Ising model on the half-garnet lattice, with J₁, J₂ and h

The infinite half-garnet lattice has sites (3,0,−2), (2,1,0), (−2,3,0), (0,2,1), (1,0,2), (0,−2,3), repeated with periods (4,4,4), (4,−4,4) and (−4,4,4), with metric R² = x² + y² + z². Each site has a spin σ = ±1, and H = Σ J σᵢσⱼ − Σ h σᵢ, counting each pair once, with couplings labelled by symmetry class.

class | R² | example | pairs per site
1 | 6 | (2,1,0) to (0,2,1) | 2
2 | 20 | (2,1,0) to (−2,3,0) | 2

Bound the ground-state energy per site, E₀, for (J₁, J₂, h) = (−3, 1, 1), (2, 2, 1), (2, −2, 1) and (4, 1, 2).

With spatial averages M = ⟨σ⟩ and C = ⟨σᵢσⱼ⟩, the energy per site is E = 2J₁C₁ + 2J₂C₂ − hM. An inequality that holds in every state of a small cluster can be averaged over all the cluster's symmetry images. That makes it a linear constraint on these moments in any configuration, periodic or not. Below, a, b, c, … are the values on a cluster's sites, in order, and brackets give the classes of their pairs. Each step adds a constraint that the last optimum violates, and minimizes E again. The steps were picked from a wider search, with the final certificate known.

For (−3, 1, 1), E = −M − 6C₁ + 2C₂. Term by term, E ≥ −9 at the moments (M, C₁, C₂) = (1, 1, −1).
On the pair a (2,1,0), b (−2,3,0) [in class 2], L₁ = ⟨(1−a)(1−b)⟩ = 1 − 2M + C₂ ≥ 0. It was −2 at the last optimum; now linear programming gives E ≥ −8 at (0, 1, −1).
On the triangle a (2,1,0), b (−2,3,0), c (0,2,1) [ac, bc in class 1; ab in 2], ⟨(a+b−c)²⟩ = 3 − 4C₁ + 2C₂ ≥ 1, as the sum is odd, so L₂ = 1 − 2C₁ + C₂ ≥ 0. It was −2; now E ≥ −5 at (1, 1, 1).
The certificate is E + 5 = (1/2)L₁ + (3/2)L₂ + 3(1 − C₁), in which no term is negative. From above, a search of periodic cells suggests σ = +1 everywhere. Per cell 0 of 12 and 0 of 12 pairs are antiparallel, which matches the optimum, so E₀ = −5.
Relative to the ordering energy (a uniformly random configuration’s energy minus this one’s), 5, the gap went 80%, 60%, 0, and dropping one constraint reopens it to 60% (L₂). Dropping just L₁ costs nothing. For general couplings the multipliers are h/2 on L₁, (4J₂ − h)/2 on L₂ and h − 2J₁ − 4J₂ on (1 − C₁). Varying h alone, the proof holds for 0 ≤ h ≤ 4.

For (2, 2, 1), E = −M + 4C₁ + 4C₂. With L₁ and L₂, E ≥ −8 at (0, −1, −1).
On the sites of L₂, (a+b+c)² ≥ 1 gives L₃ = 1 + 2C₁ + C₂ ≥ 0. It was −2; now E ≥ −4 at (0, 0, −1).
The certificate is E + 4 = (1/2)L₁ + 2L₃ + (3/2)(1 + C₂). Take σ = −1 only where x − y − z ≡ 3 mod 4 (6-site cell). Per cell 6 of 12 and 12 of 12 pairs are antiparallel, which matches the optimum, so E₀ = −4.
Relative to the ordering energy, 4, the gap went 100%, 0, and dropping one constraint reopens it to 25% (L₁) or 100% (L₃). As M = −(1/2)L₁ + (1/2)(1 + C₂), any configuration within ε of E₀ has −ε ≤ M ≤ (1/3)ε.

For (2, −2, 1), E = −M + 4C₁ − 4C₂. With L₁ to L₃, E ≥ −9 at (1, −1, 1).
On (2,1,0), (0,2,1) [in class 1], L₄ = ⟨(1−a)(1−b)⟩ = 1 − 2M + C₁ ≥ 0. It was −2; now E ≥ −8 at (0, −1, 1).
On (2,1,0), (0,2,1), (1,0,2) [all pairs in class 1], (a+b+c)² ≥ 1 gives L₅ = 1 + 3C₁ ≥ 0. It was −2; now E ≥ −17/3 at (1/3, −1/3, 1).
The certificate is E + 17/3 = (1/2)L₄ + (7/6)L₅ + 4(1 − C₂). Take σ = −1 only where x ≡ 1 mod 2 (6-site cell). Per cell 8 of 12 and 0 of 12 pairs are antiparallel, which matches the optimum, so E₀ = −17/3.
Relative to the ordering energy, 17/3, the gap went 59%, 41%, 0, and dropping one constraint reopens it to 12% (L₄) or 41% (L₅). For general couplings the multipliers are h/2 on L₄, (4J₁ − h)/6 on L₅ and −2J₂ on (1 − C₂). Varying h alone, the proof holds for 0 ≤ h ≤ 8. Above 8 the structure is beaten by σ = +1 everywhere, with moments (1, 1, 1).

For (4, 1, 2), E = −2M + 8C₁ + 2C₂. With L₁ to L₅, E ≥ −4 at (1/3, −1/3, −1/3).
On a (−4,2,−1), b (−6,1,0), c (2,1,0), d (−2,3,0), e (−8,2,1), f (0,2,1), g (−7,0,2), k (1,0,2), l (−8,−2,3), m (0,−2,3), o (−2,−3,4), p (−6,−1,4), r (2,−1,4), s (−4,−2,5), add these lines, whose means follow the arrows:
  −(a + c + d + e + l + o + r + s) − 2(b + f + g + k + m + p) → −20M
  3(bg + fk + gp + km) + 2(ck + eg + gl + kr) + ad + be + cf + lp + mr + os → 26C₁
  2(bp + fm) + af + bd + cr + el + ms + op → 10C₂
  bl + cm + ep + fr − (ag + dk + gs + ko) → 0, in a further class 3, with R² = 22
Over 2¹⁴ states the least sum is −16, so L₆ = 8 − 10M + 13C₁ + 5C₂ ≥ 0. It was −4/3; now E ≥ −56/15 at (1/5, −1/3, −1/3).
The certificate is E + 56/15 = L₃ + (17/15)L₅ + (1/5)L₆. Take σ = −1 only where x − z ≡ 2, 7, 13 mod 16 (12-site cell). Per cell 16 of 24 and 16 of 24 pairs are antiparallel, and the moments are (1/6, −1/3, −1/3), so −56/15 ≤ E₀ ≤ −11/3. The gap, (1/5)·(1/3) = 1/15, comes from L₆ = 1/3. The search did not close it.
Relative to the ordering energy, 11/3, the gap went 9.1%, 1.8%, and dropping one constraint widens it to 20% (L₃), 64% (L₅) or 9.1% (L₆). The simpler choice of σ = −1 only where x − y − z ≡ 3 mod 4 (6-site cell) has moments (0, 0, −1), so the certificate's nonzero terms are L₅ = 1 and L₆ = 3, and it lies (17/15)·1 + (1/5)·3 = 26/15 above the lower bound.

The searches whose results were kept took 0.9 s.